LiHe₆¹⁴⁺ as a centred hexagon: a lower bound from the local energy of a combination of Slater functions

An electron moves around these fixed nuclei, with positions (x, y, z) in bohr:
  1: charge 3 at (0, 0, 0)
  2: charge 2 at (1, 0, 0)
  3: charge 2 at (0.5, 0.87, 0)
  4: charge 2 at (−0.5, 0.87, 0)
  5: charge 2 at (−1, 0, 0)
  6: charge 2 at (−0.5, −0.87, 0)
  7: charge 2 at (0.5, −0.87, 0)
E is the ground-state energy. In atomic units, without the constant repulsion between the nuclei, H = −∇²/2 + V, where V is the sum over the nuclei of −(charge)/(distance from the nucleus). Write Δ for ∇².
A variational calculation with many Gaussians gives E ≈ −16.53 (computed). The task is to prove a lower bound without a basis set.

Terms that are alike share a coefficient, and are written as sums:
  Σ is over all the nuclei
  Σ_B is over nuclei 2, 3, 4, 5, 6 and 7
  Σ_K is over the pairs (1, 2), (1, 3), (1, 4), (1, 5), (1, 6) and (1, 7), 1.0 apart
  Σ_L is over the pairs (2, 3), (2, 7), (3, 4), (4, 5), (5, 6) and (6, 7), 1.0 apart
  Σ_T is over the triples (1, 2, 3), (1, 2, 7), (1, 3, 4), (1, 4, 5), (1, 5, 6) and (1, 6, 7)
Inside a sum, a, b and d are the electron's distances from the first, second and third nucleus. So |∇a| = 1 and Δa = 2/a, and c = ∇a·∇b is the cosine of the angle between the directions to the two nuclei. Also r² = x² + y² + z².

For a positive function P, which may have cusps but no kink across a surface, the local energy of φ = P is
  W = Hφ/φ = V − ΔP/(2P).
For any state ψ, integration by parts gives ⟨ψ|H − W|ψ⟩ = ∫|∇ψ − ψ∇φ/φ|²/2 ≥ 0, so E ≥ inf W (Barta's inequality). If P is a linear combination of fixed functions, W ≥ a given bound is one linear constraint on the coefficients for each point, so the best bound comes from linear programs, and needs no integrals. Only a few constraints are active. Adding a multiple of f to P changes W at the rate ((V − W)f − Δf/2)/P. The sum of these rates, weighted by the active constraints' Lagrange multipliers, is the rate at which the best bound starts to change, so it gives the coefficient's sign. The exception is an f that outgrows P far away, as a negative coefficient would then make P negative. Limits are for ε → 0⁺. Where W diverges, the constraint is that its leading coefficient is not negative, and the rates are those of that coefficient. The rates use the printed coefficients. Multipliers and optimized values are only computed. The multipliers add up to 1, apart from those where W diverges, and negligible ones are left out. “Proved” means that P > 0 and W ≥ the bound were verified for all configurations by interval arithmetic on boxes, with 1/r as a coordinate far away, and with each pole bounded through its coefficient. Proved bounds are rounded down, and the gaps and their percentages come from the bounds and E as printed.

Far away, W tends to −k²/2 if P falls off as exp(−kr), so the bound can only approach E if k ≤ √(−2E) ≈ 5.75. Start with equal orbitals on all the nuclei, P = Σ(exp(−4.9a)). At a nucleus, W has a pole with coefficient 4.9/P minus the charge. For one nucleus of each kind:
  nucleus 1: P ≈ 1.044, coefficient 1.693
  nucleus 2: P ≈ 1.023, coefficient 2.790
No pole is negative, and E ≥ −22.3 is proved, which leaves a gap of 5.8 to the computed E. W is lowest at (0, 0.49, 0), 0.49 from nucleus 1, which is constraint (1).

Each new term comes from a scan of simple ones, with exponents and constants sized from the variational calculation. Every candidate in turn is added, with all the coefficients roughly optimized, and is set aside if that fails or makes them very large. One of the rest is picked by how close its bound comes to the computed E, with a penalty for a long formula. The other candidates shown are sampled afterwards, favouring those that gain, but leaving out any that beat it or nearly tie. Pairs of the candidates shown are tried too, though some may be skipped. A pair is kept only if it looks clearly better than those tried that include the term picked and have no tiny coefficient. The search also tries dropping a term that it added earlier. These tries are reported only when they are adopted.

Round 1. About 60 candidates are tried for a term βf, including these:
  f = Σ_B(a² exp(−4.9a)), Δf = Σ_B((6 − 29.4a + 24.01a²) exp(−4.9a)). It outgrows P far away, so β ≥ 0.
  f = Σ_K((a + b) exp(−2.45a − 2.45b)), Δf = Σ_K((2/a − 4.9(a + b)/a + 2/b − 4.9(a + b)/b − 9.8(1 + c) + 12.005(1 + c)(a + b)) exp(−2.45a − 2.45b)). It outgrows P far away, so β ≥ 0.
  f = Σ_B(exp(−10a)), Δf = Σ_B((100 − 20/a) exp(−10a)).
  f = Σ_T(exp(−1.7a − 1.7b − 1.7d)).
With all the coefficients optimized again:
  f | rate at (1) | best β | bound
  Σ_B(a² exp(−4.9a)) | 1.5 | 3.1 | −20.7
  Σ_K((a + b) exp(−2.45a − 2.45b)) | 8.1 | 1.5 | −18.5
  Σ_B(exp(−10a)) | −0.60 | −0.36 | −22.0
  Σ_T(exp(−1.7a − 1.7b − 1.7d)) | 4.5 | 3.2 | −19.5
Keep Σ_K((a + b) exp(−2.45a − 2.45b)), so that P = Σ(exp(−4.9a)) + β Σ_K((a + b) exp(−2.45a − 2.45b)).
With β = 1.5, E ≥ −18.47 is proved, which leaves a gap of 1.9.
At the optimum, the active constraint is:
  (1) (0.24, 0, 0), 0.24 from nucleus 1: multiplier 1

Round 2. About 60 candidates are tried for a term γf, including these:
  f = Σ_K(exp(−3.92a − 0.98b)), Δf = Σ_K((−7.84/a − 1.96/b + 0.9604(17 + 8c)) exp(−3.92a − 0.98b)).
  f = Σ_L((a − b) exp(−4.9a) + (b − a) exp(−4.9b)), Δf = Σ_L((2/a − 9.8(a − b)/a − 2/b + 9.8(c − 1) + 24.01(a − b)) exp(−4.9a) + (−2/a + 2/b − 9.8(b − a)/b + 9.8(c − 1) + 24.01(b − a)) exp(−4.9b)).
  f = Σ_K((a + b)² exp(−2.45a − 2.45b)), Δf = Σ_K((4(a + b)/a − 4.9(a + b)²/a + 4(a + b)/b − 4.9(a + b)²/b + 4(1 + c) − 19.6(1 + c)(a + b) + 12.005(1 + c)(a + b)²) exp(−2.45a − 2.45b)). It outgrows P far away, so γ ≥ 0.
  f = Σ_B(exp(−4.9a)/(1 + a)), Δf = Σ_B((−9.8/(a(1 + a)) + 24.01/(1 + a) − 2/(a(1 + a)²) + 9.8/(1 + a)² + 2/(1 + a)³) exp(−4.9a)).
  f = Σ_T((a + b + d) exp(−1.7a − 1.7b − 1.7d)).
With all the coefficients optimized again:
  f | rate at (1) | best γ | bound
  Σ_K(exp(−3.92a − 0.98b)) | 2.9 | 3.6 | −17.08
  Σ_L((a − b) exp(−4.9a) + (b − a) exp(−4.9b)) | 0.47 | 0.34 | −18.29
  Σ_K((a + b)² exp(−2.45a − 2.45b)) | −0.90 | no gain (meaning under about 1% of what is left to gain)
  Σ_B(exp(−4.9a)/(1 + a)) | −0.50 | −0.69 | −18.09
  Σ_T((a + b + d) exp(−1.7a − 1.7b − 1.7d)) | −0.33 | −1.6 | −18.06
Keep Σ_K(exp(−3.92a − 0.98b)), so that P = Σ(exp(−4.9a)) + β Σ_K((a + b) exp(−2.45a − 2.45b)) + γ Σ_K(exp(−3.92a − 0.98b)).
With γ = 4 and β = 9.7, E ≥ −17.09 is proved, which leaves a gap of 0.56.
At the optimum, the active constraints are:
  (1) (0, 0, 0.25), 0.25 from nucleus 1: multiplier 0.61
  (2) (0.71, 0, 0), 0.29 from nucleus 2: multiplier 0.39

Round 3. About 55 candidates are tried for a term δf, including these:
  f = exp(−4.9√(0.2 + r²)), Δf = (24.01r²/(0.2 + r²) + 4.9r²/((0.2 + r²)√(0.2 + r²)) − 14.7/√(0.2 + r²)) exp(−4.9√(0.2 + r²)).
  f = Σ_K((a² − b²) exp(−10a)), Δf = Σ_K((−60a + 20b²/a + 100a² − 100b² + 40bc) exp(−10a)).
  f = Σ_L((a − b)² exp(−2.45a − 2.45b)), Δf = Σ_L((4(a − b)/a − 4.9(a − b)²/a − 4(a − b)/b − 4.9(a − b)²/b + 4(1 − c) + 12.005(1 + c)(a − b)²) exp(−2.45a − 2.45b)).
  f = Σ_K(exp(−2.45a − 2.45b)), Δf = Σ_K((−4.9/a − 4.9/b + 12.005(1 + c)) exp(−2.45a − 2.45b)).
  f = Σ_K((a + b)² exp(−2.45a − 2.45b)). It outgrows P far away, so δ ≥ 0.
  f = r² exp(−4.9√(0.2 + r²)), Δf = (6 + 24.01r⁴/(0.2 + r²) + 4.9r⁴/((0.2 + r²)√(0.2 + r²)) − 34.3r²/√(0.2 + r²)) exp(−4.9√(0.2 + r²)). It outgrows P far away, so δ ≥ 0.
With all the coefficients optimized again:
  f | rates at (1), (2) | weighted sum | best δ | bound
  exp(−4.9√(0.2 + r²)) | 0.045, −0.028 | 0.017 | 1.3 | −17.06
  Σ_K((a² − b²) exp(−10a)) | 1.2, 0.074 | 0.76 | 0.046 | −17.04
  Σ_L((a − b)² exp(−2.45a − 2.45b)) | −0.0052, 0.074 | 0.026 | 43 | −16.99
  Σ_K(exp(−2.45a − 2.45b)) | −0.069, 0.23 | 0.048 | 0.68 | −17.06
  Σ_K((a + b)² exp(−2.45a − 2.45b)) | −0.099, −0.082 | −0.092 | no gain
  r² exp(−4.9√(0.2 + r²)) | −0.019, 0.0046 | −0.0098 | no gain
Some of their pairs, including the one that looked best, as δf + ηg:
  f | g | best δ, η | bound
  exp(−4.9√(0.2 + r²)) | Σ_K((a² − b²) exp(−10a)) | 0.082, 0.045 | −17.04
  exp(−4.9√(0.2 + r²)) | Σ_K(exp(−2.45a − 2.45b)) | 13, 4.9 | −16.81
  Σ_L((a − b)² exp(−2.45a − 2.45b)) | Σ_K(exp(−2.45a − 2.45b)) | 47, 2.7 | −16.99
  Σ_K((a² − b²) exp(−10a)) | Σ_L((a − b)² exp(−2.45a − 2.45b)) | 0.25, 18 | −16.96
Keep exp(−4.9√(0.2 + r²)) and Σ_K(exp(−2.45a − 2.45b)), so that P = Σ(exp(−4.9a)) + β Σ_K((a + b) exp(−2.45a − 2.45b)) + γ Σ_K(exp(−3.92a − 0.98b)) + δ exp(−4.9√(0.2 + r²)) + η Σ_K(exp(−2.45a − 2.45b)).
With η = 5, δ = 13.5, γ = 6 and β = 9.5, E ≥ −16.82 is proved, which leaves a gap of 0.29.
At the optimum, the active constraints are:
  (1) (0, 0, 0.43), 0.43 from nucleus 1: multiplier 0.57
  (2) (0.74, 0, 0), 0.26 from nucleus 2: multiplier 0.2
  (3) (0, 0, 0.1), 0.10 from nucleus 1: multiplier 0.12
  (4) (0, 0.77, 0), 0.51 from nuclei 3 and 4: multiplier 0.11

Round 4. So far k = 4.9. Try other values in P = Σ(exp(−ka)) + β Σ_K((a + b) exp(−0.5ka − 0.5kb)) + γ Σ_K(exp(−0.8ka − 0.2kb)) + δ exp(−k√(0.2 + r²)) + η Σ_K(exp(−0.5ka − 0.5kb)), optimizing the coefficients for each:
  k = 4.1: −16.918
  k = 4.6: −16.843
  k = 4.9: −16.806
  k = 5: −16.823
  k = 5.4: −16.920
  k = 5.7: −17.213
So k stays at 4.9.

Round 5. About 50 candidates are tried for a term ζf, including these:
  f = z² exp(−10√(0.2 + r²)), Δf = (2 + 100r²z²/(0.2 + r²) + 10r²z²/((0.2 + r²)√(0.2 + r²)) − 70z²/√(0.2 + r²)) exp(−10√(0.2 + r²)).
  f = Σ_K(b exp(−4.9a)), Δf = Σ_K((2/b − 9.8b/a + 24.01b − 9.8c) exp(−4.9a)).
  f = Σ_L(b exp(−4.9a) + a exp(−4.9b)), Δf = Σ_L((2/b − 9.8b/a + 24.01b − 9.8c) exp(−4.9a) + (2/a − 9.8a/b + 24.01a − 9.8c) exp(−4.9b)).
  f = Σ_L((a − b)² exp(−2.45a − 2.45b)).
  f = Σ_T((a + b + d) exp(−1.7a − 1.7b − 1.7d)).
  f = Σ_L(exp(−5a − 5b)), Δf = Σ_L((−10/a − 10/b + 50 + 50c) exp(−5a − 5b)).
With all the coefficients optimized again:
  f | rates at (1), (2), (3), (4) | weighted sum | best ζ | bound
  z² exp(−10√(0.2 + r²)) | 0.0014, −0.000050, −0.00030, −0.000046 | 0.00075 | 490 | −16.683
  Σ_K(b exp(−4.9a)) | −0.11, −0.42, 2.4, −0.28 | 0.11 | 3.7 | −16.678
  Σ_L(b exp(−4.9a) + a exp(−4.9b)) | −0.073, 0.0025, −0.15, −0.53 | −0.12 | −0.31 | −16.744
  Σ_L((a − b)² exp(−2.45a − 2.45b)) | −0.00410, 0.0889, −0.00246, −0.116 | 0.0024 | no gain
  Σ_T((a + b + d) exp(−1.7a − 1.7b − 1.7d)) | −0.00772, 0.0957, −0.266, 0.149 | −0.00079 | no gain
  Σ_L(exp(−5a − 5b)) | −0.00059, 0.0054, −0.00077, 0.033 | 0.0043 | 1.5 | −16.803
Keep Σ_K(b exp(−4.9a)), so that P = Σ(exp(−4.9a)) + β Σ_K((a + b) exp(−2.45a − 2.45b)) + γ Σ_K(exp(−3.92a − 0.98b)) + δ exp(−4.9√(0.2 + r²)) + η Σ_K(exp(−2.45a − 2.45b)) + ζ Σ_K(b exp(−4.9a)).
With ζ = 3.7, η = 19.3, δ = 46, γ = 0.7 and β = 15.7, E ≥ −16.681 is proved, which leaves a gap of 0.15.

In all, P = Σ(exp(−4.9a)) + 15.7 Σ_K((a + b) exp(−2.45a − 2.45b)) + 0.7 Σ_K(exp(−3.92a − 0.98b)) + 46 exp(−4.9√(0.2 + r²)) + 19.3 Σ_K(exp(−2.45a − 2.45b)) + 3.7 Σ_K(b exp(−4.9a))
gives E ≥ −16.681. The gap is 0.91% of the binding energy, −E.